Stability against breakup of charges (+3, −4, +3, −2) of masses (2, 2, 1, 1)

Four point charges move in continuous three-dimensional space, with H = Σ pᵢ²/2mᵢ + Σᵢ<ⱼ qᵢqⱼ/rᵢⱼ and ħ = 1. Particles 1 to 4 have charges +3, −4, +3, −2 and masses 2, 2, 1, 1. E is the bottom of the spectrum, at zero total momentum. Labels such as 12 name groups of particles. Is there a bound state, and by how much?

All bounds are rounded outwards (lower ones down, upper ones up). Percentages come from the printed numbers and, except the first trial function's, are rounded down.

By the HVZ theorem the continuum starts at the lowest breakup into two fragments. A trial energy proves binding only against lower bounds on those. A fragment with no attraction counts as 0, and a pair with attraction −g/r and ν = 1/mᵢ + 1/mⱼ has −g²/(2ν). Triples are bounded below by a verified local energy (Barta) or by their pairs. Upper bounds come from Gaussians or from their own breakups. Rounded outwards:
12: g = 12, ν = 1, energy −72
14: g = 6, ν = 1.5, energy −12
23: g = 12, ν = 1.5, energy −48
34: g = 6, ν = 2, energy −9
123: [−78.130, −77.815], at least 8.0% below its pair 12
124: [−72.085, −72.000], not shown to be below its pair 12
134: [−12.025, −12.000], not shown to be below its pair 14
234: [−48.080, −48.000], not shown to be below its pair 23

The breakups are:
fragments | their charges | energy
12 + 34 | −1, +1 | −81
123 + 4 | +2, −2 | [−78.130, −77.815]
124 + 3 | −3, +3 | [−72.085, −72.000]
14 + 23 | +1, −1 | −60
234 + 1 | −3, +3 | [−48.080, −48.000]
134 + 2 | +4, −4 | [−12.025, −12.000]
13 + 24 | +6, −6 | 0
The lowest is 12 + 34. If the lowest breakup has oppositely charged fragments, their 1/r tail binds them. Here every breakup is of that type. So the system is bound whatever a trial function gives.

A first trial function is exp(−Σ aᵢⱼrᵢⱼ²), with a₁₂ = 41, a₁₄ = 0.20, a₂₃ = 0.34, a₃₄ = 2.4 and the rest zero. Its kinetic energy is (3/2)Σaν ≈ (3/2)(41 × 1 + 0.20 × 1.5 + 0.34 × 1.5 + 2.4 × 2) ≈ 69.9. Each ⟨1/r⟩ is √(8/(πΩ)), where Ω is the pair's resistance in a network of conductances aᵢⱼ: Ω₁₂ = 0.02432, Ω₁₃ = 1.916, Ω₁₄ = 2.018, Ω₂₃ = 1.909, Ω₂₄ = 2.013, Ω₃₄ = 0.3960. The potential energy is −12 × 10.23 + 9 × 1.153 − 6 × 1.123 − 12 × 1.155 + 8 × 1.125 − 6 × 2.536 ≈ −139.2. The total, about −69.3, is 14% short of −81.000.

Sums of such Gaussians, with every aᵢⱼ locally optimized as a random search adds terms, under a growing cap on their widths, give in ball arithmetic the upper bounds U. Margins are relative, and rounded down.
Gaussians | U | margin below −81.000 | seconds
1 | −69.3 | −14.5% | 0.03
3 | −79.7 | −1.61% | 0.1
8 | −82.2 | 1.48% | 0.3
20 | −83.468 | 3.04% | 1.1
60 | −83.801 | 3.45% | 3.3
200 | −83.836 | 3.50% | 12

U first passes −81.000 with eight Gaussians. The system is bound, by at least 2.83. A separate splitting of H into triples gives E ≥ −86.97, so the binding energy is at most 5.97.

In the last trial state (⟨1/r⟩ is rounded so as to raise the energy, and ⟨r⟩ is uncertified):
pairs | qᵢqⱼ | ⟨1/r⟩ | ⟨r⟩ | ⟨r⟩ of the pair alone
12 | −12 | 11.380 | 0.135 | 0.125
13 | +9 | 3.1631 | 0.456 | –
14 | −6 | 2.1587 | 0.637 | 0.375
23 | −12 | 3.9030 | 0.433 | 0.188
24 | +8 | 2.0785 | 0.639 | –
34 | −6 | 2.7348 | 0.546 | 0.500